Exactly solvable pieces for the mixed-spin (5/2, 1/2) Heisenberg model on the two-sublattice lonsdaleite lattice, J = (1, 1)

Spins 5/2 (A sites) and 1/2 (B sites) sit on the infinite lonsdaleite lattice (hexagonal diamond). Its 3D cell has four sites (A1, A2, B1, B2), and B1(−1,0,0) is B1 shifted by (−1,0,0) cells. Each cell's eight bonds form two symmetry classes:
class 1, J₁ = 1: A1–B1, A1–B1(−1,0,0), A1–B1(0,1,0), A2–B2, A2–B2(1,0,0), A2–B2(0,−1,0) (making sheets)
class 2, J₂ = 1: A1–B2, A2–B1(0,0,1) (making dimers)
H = Σ J Sᵢ·Sⱼ counts each bond once, with ħ = 1. Bound the ground-state energy per site, e.

Decimal bounds are rounded outwards (lower ones down, upper ones up). Gaps and percentages come from the printed numbers.

Let cₖ be the mean of ⟨S·S⟩ over class k. The classes have 3/2 and 1/2 bonds per site, so e = (3/2)c₁ + (1/2)c₂. An operator inequality on a small piece, averaged over its symmetry copies, constrains c₁ and c₂ in any state. Minimizing e under such constraints gives a lower bound. A piece's sites are numbered as listed, and a sum of spins shares its letter with its quantum number.

Single bonds allow −7/4 ≤ c₁, c₂ ≤ 5/4 for spins 1/2 and 5/2, so e ≥ −7/2, with the optimum c = (−7/4, −7/4).

Stars.
(a) On the four-arm star {B1, A1, A1(1,0,0), A1(0,−1,0), A2(0,0,−1)}, K = S₂+S₃+S₄+S₅ and T = S₁+K give S₁·K = (1/2)T(T+1) − (1/2)K(K+1) − 3/8, with minimum −11/2 at (K, T) = (10, 19/2) (next −5 at (9, 17/2), then −9/2 at (8, 15/2)). Its bonds 1–2, 1–3, 1–4 (class 1) and 1–5 (class 2) give 3c₁ + c₂ ≥ −11/2, which the last optimum's −7 violates.
By (a), e = (1/2)(3c₁ + c₂) ≥ −11/4, now at c = (−5/4, −7/4).

Trial states give upper bounds.
Put B1 and B2 down and A1 and A2 up in every cell. Then 6 of 6 and 2 of 2 bonds are antiparallel, so c = (−5/4, −5/4) and e ≤ −5/2 = −2.5.
On each antiparallel bond, with i up and j down, now apply exp(−2iθ SˣᵢSʸⱼ), and write s = sin θ, u = cos θ. These gates commute, and a partner of spin S shortens a site's mean spin by u^(2S). Summing 2S over a site's partners gives m = 4 (A1, A2) and 20 (B1, B2). With g = uᵐ⁻¹, a gated bond's ⟨S·S⟩ is multiplied by gᵢgⱼ + s(gᵢ + gⱼ):
  c₁ = −(5/4)u²² − (5/4)su³ − (5/4)su¹⁹
  c₂ = −(5/4)u²² − (5/4)su³ − (5/4)su¹⁹
At s = 0.09, c ≈ (−1.358299, −1.358299) and e ≤ −2.7165.

Each row keeps the pieces above it, except in the last column. Gaps run from the exact fractions above to the −2.7165 of the gated state, relative to its magnitude.
pieces added | inequalities kept for these pieces (the strongest for each left side) | e ≥ | gap | e ≥ from these and single bonds
single bonds | 4 | −3.5000 | 29% | −3.5000
stars | 4 | −2.7500 | 1.2% | −2.7500
Of the inequalities kept in all rows together, three aren't printed above, as no bound in the table needs them.

So −2.7500 ≤ e ≤ −2.7165. With e ≤ −2.7165, the inequalities above force c₁ ≤ −1.227; c₂ ≤ −0.183.

Varying J₂ alone also uses:
  3c₁ ≥ −17/4, from equal weights on the three-arm star {B1, A1, A1(1,0,0), A1(0,−1,0)}
The bound is then a broken line:
J₂ | optimal c | e ≥
0 to 1 | (−17/12, −5/4) | −17/8 − (5/8)J₂
1 to 2 | (−5/4, −7/4) | −15/8 − (7/8)J₂